Ising network of five spins with a staggered mode

With Pauli matrices X, Y, Z, and no cut-off on the quanta, whose energy is the unit,
H = h + a†a + gV(a + a†), g = 0.3,
h = X₁ + X₂ + X₃ + X₄ + X₅ + 0.5(Z₁Z₂ + Z₂Z₃ + Z₂Z₄ + Z₂Z₅ + Z₄Z₅),
V = Z₁ − Z₂ + Z₃ + Z₄ + Z₅.
Enclose the lowest energy E.

Bounds are rounded outwards (lower ones down, upper ones up). Gaps come from the printed numbers.

h has the lowest level −5.275. With |A|² = A†A, dropping |a + gV|² leaves h − 0.09V² ≥ −6.107, where
V² = 5 − 2(Z₁Z₂ − Z₁Z₃ − Z₁Z₄ − Z₁Z₅ + Z₂Z₃ + Z₂Z₄ + Z₂Z₅ − Z₃Z₄ − Z₃Z₅ − Z₄Z₅).
The bound ignores the commutators
C = [h, V] = −2i(Y₁ − Y₂ + Y₃ + Y₄ + Y₅),
D = [V, C] = −4(X₁ + X₂ + X₃ + X₄ + X₅),
C†C = 20 − 8(Y₁Y₂ − Y₁Y₃ − Y₁Y₄ − Y₁Y₅ + Y₂Y₃ + Y₂Y₄ + Y₂Y₅ − Y₃Y₄ − Y₃Y₅ − Y₄Y₅).

Eigenstates have ⟨[H, Va]⟩ = ⟨(C − V)a − gV²⟩ = 0. Adding cg times this and its adjoint turns the square into |a + g(1 − c)V − gcC|², and leaves h − g²[(1 + c²)V² − c(1 − c)D + c²C†C]. Its lowest level, a lower bound on E for any c, is at least −5.990 at c = 0.1, −5.957 at 0.15, −5.942 at 0.2, −5.945 at 0.25 and −5.965 at 0.3 (near the best of eleven values tried, 20 ms in all). For c = 0.2 the operator is
h − 0.0936V² + 0.0144D − 0.0036C†C = −0.54 + 0.9424(X₁ + X₂ + X₃ + X₄ + X₅) + 0.0288(Y₁Y₂ − Y₁Y₃ − Y₁Y₄ − Y₁Y₅ + Y₂Y₃ + Y₂Y₄ + Y₂Y₅ − Y₃Y₄ − Y₃Y₅ − Y₄Y₅) + 0.6872(Z₁Z₂ + Z₂Z₃ + Z₂Z₄ + Z₂Z₅) − 0.1872(Z₁Z₃ + Z₁Z₄ + Z₁Z₅ + Z₃Z₄ + Z₃Z₅) + 0.3128Z₄Z₅.

The adiabatic bound works with the coordinate q = (a + a†)/2 instead. The zero-point energy of an oscillator of frequency κ gives a†a ≥ (1 − κ²)q² − (1 − κ)/2, and what is left can be minimized at each q. The lowest level of h + 0.6qV is concave in q, so it lies above its chords, and its slope is at most 3 in size. At q = 0, ±0.25, …, ±1.75 it is at least −5.275, −5.394, −5.698, −6.113, −6.598, −7.132, −7.703, −8.303. With κ = 0.2 the worst piece is −4.462 − 2.136q + 0.96q² − 0.4, at q ≈ 1.113, so E ≥ −6.051. A finer and wider grid gives −6.045 at κ = 0.2, and a coherent state at q = 1.0625 gives E ≤ −5.597.

Ritz gives −5.545 with 1 quantum, −5.658 with 2, −5.741 with 4 and −5.755735 with 8. From below, E ≥ x if every 32×32 pivot Fₙ = h + n − x − (n + 1)g²VFₙ₊₁⁻¹V is positive, where a completed square shows Fₙ ≥ n/2 for large n. With that and Ritz at 22 quanta, E is in [−5.7557982, −5.7557981] (90 ms). Relative to the shift from h's level (≈ 0.481) the gaps are 73% (square), 39% (commutator) and 60% (adiabatic).

uncertified means | h | V² | D | C†C
lowest level at c = 0 | −5.04 | 11.90 | 16.85 | 8.21
at c = 0.2 | −4.96 | 12.73 | 16.27 | 8.14
Ritz state, with ⟨a†a⟩ ≈ 0.70 | −4.75 | 12.57 | 15.45 | 16.39

As g varies, with the lower bounds on the left:
g | square | commutator (c) | adiabatic (κ) | E | coherent state
0.075 | −5.316 | −5.303 (0.25) | −5.308 (0.94) | [−5.293, −5.292] | −5.274
0.15 | −5.445 | −5.395 (0.25) | −5.410 (0.75) | [−5.352, −5.351] | −5.274
0.225 | −5.689 | −5.580 (0.25) | −5.620 (0.45) | [−5.477, −5.476] | −5.282
0.3 | −6.107 | −5.942 (0.2) | −6.045 (0.2) | [−5.756, −5.755] | −5.597
0.45 | −7.880 | −7.750 (0.1) | −8.055 (0.05) | [−7.603, −7.602] | −7.566
0.6 | −11.269 | −11.201 (0.05) | −11.607 (0.05) | [−11.124, −11.123] | −11.109